Three electrons in a tilted box with a barrier, in one dimension

Three electrons (ħ = m = 1) move in the continuum between hard walls at x = ±5, in the potential v(x) = 0.5x + χ[0, 1], where χ is 1 on its interval and 0 elsewhere. They have the softened Coulomb repulsion w(r) = 1/√(r² + 0.25). E is the lowest doublet, and E′ the lowest quartet.

Bounds, including those on w, one-electron levels and Onsager's cost, are rounded outwards (lower ones down, upper ones up). Gaps and the percentage recovered come from the printed numbers.

The lowest one-electron levels are:
orbital | free wavenumber | energy to first order in v | certified at least
1 | (1/10)π | 0.049 + 0.194 | −1.331
2 | (1/5)π | 0.197 + 0.024 | −0.448
3 | (3/10)π | 0.444 + 0.150 | 0.371
4 | (2/5)π | 0.790 + 0.077 | 1.165
5 | (1/2)π | 1.234 + 0.100 | 1.515
Dropping w gives E ≥ −2 × 1.331 − 0.448 = −3.110, and w ≥ w(10) ≥ 0.099 for each of three pairs raises that to −2.813.

Onsager: w is positive definite, so the three electrons with countercharges 0.7, 0.9 and 0.8 at −4, −3.25 and −1.25 have energy ≥ 0, self-terms included. In place of their repulsion, v gains 0.7w(|x + 4|) + 0.9w(|x + 3.25|) + 0.8w(|x + 1.25|), at a cost of ½(3 + 0.7² + 0.9² + 0.8²)w(0) + 0.63w(0.75) + 0.72w(2) + 0.56w(2.75) ≤ 6.189. The new levels give E ≥ 2 × 1.157 + 1.601 − 6.189 = −2.274, recovering 34% of w's effect (about 2.43).

A preliminary trial state gives E ≤ −0.68. Bazley's inequality w ≥ P[P(w + c)⁻¹P]⁻¹P − c holds for any projection P and shift c > 0. If P keeps the orbital products with energy under the cutoff −0.68 + 3c, all others stay at or above −0.68, and a finite matrix gives the bound. Projected singly, the pairs in the orbitals (1,1,2), even or odd under exchange, would trade means for harmonic means:
pair | number | ⟨w⟩ | 1/⟨1/(w + 0.2)⟩ − 0.2
(1,1) even | 1 | 1.246 | 1.060
(1,2) odd | 1.5 | 0.834 − 0.220 ≈ 0.614 | 0.542
(1,2) even | 0.5 | 0.834 + 0.220 ≈ 1.054 | 0.806
First order is about −3.110 + 1.246 + 1.5 × 0.614 + 0.5 × 1.054 ≈ −0.416. The cutoff −0.08 keeps 14 doublets and gives −0.757. The best trial state's main configurations in the first eight orbitals have these uncertified weights.
orbitals | energy | in that matrix's lowest state | in the best trial state
(1,1,2) | −2 × 1.331 − 0.448 = −3.110 | 0.7939 | 0.7757
(1,1,3) | −2 × 1.331 + 0.371 = −2.291 | 0.1817 | 0.1877
(1,2,3) | −1.331 − 0.448 + 0.371 = −1.408 | 0.0063 | 0.0075
(1,1,4) | −2 × 1.331 + 1.165 = −1.497 | 0.0064 | 0.0070
(2,2,3) | −2 × 0.448 + 0.371 = −0.525 | 0.0057 | 0.0069
(1,1,5) | −2 × 1.331 + 1.515 = −1.147 | 0.0024 | 0.0029
(2,3,3) | −0.448 + 2 × 0.371 = 0.294 | left out | 0.0028
all others | – | 0.0036 | 0.0095

Rayleigh–Ritz gives upper bounds, and gaps are relative to w's effect, 2.43.
c | cutoff | states | lower | upper | gap | time
0.2 | −0.08 | 14 | −0.76 | −0.65 | 4.5% | 30 ms
0.7 | 1.42 | 35 | −0.713 | −0.671 | 1.7% | 30 ms
1.5 | 3.82 | 99 | −0.694 | −0.681 | 0.53% | 40 ms
3 | 8.32 | 311 | −0.6867 | −0.6839 | 0.12% | 80 ms
7 | 20.32 | 1277 | −0.68483 | −0.68458 | 0.010% | 0.99 s
At the fixed cutoff 8.32, c = 0.15 gives −0.6931, c = 1.5 gives −0.6882, c = 3 gives −0.6867 and c = 3.3 gives only the omitted states' 8.32 − 3 × 3.3 = −1.58. Altogether −0.68483 ≤ E ≤ −0.68458.

The same method encloses the other state.
state | bound without w | main orbitals and weight | lower | upper | minus E
lowest quartet | −1.408 | (1,2,3), 86% | 0.255615 | 0.255662 | [0.940195, 0.940492]

Other repulsions give:
w | E | E′ − E
0.1/√(r² + 0.25) | [−2.84273, −2.84269] | [1.61186, 1.61193]
0.25/√(r² + 0.25) | [−2.45360, −2.45347] | [1.48322, 1.48339]
0.5/√(r² + 0.25) | [−1.83267, −1.83233] | [1.28582, 1.28623]
1.5/√(r² + 0.25) | [0.3491, 0.3521] | [0.60468, 0.60781]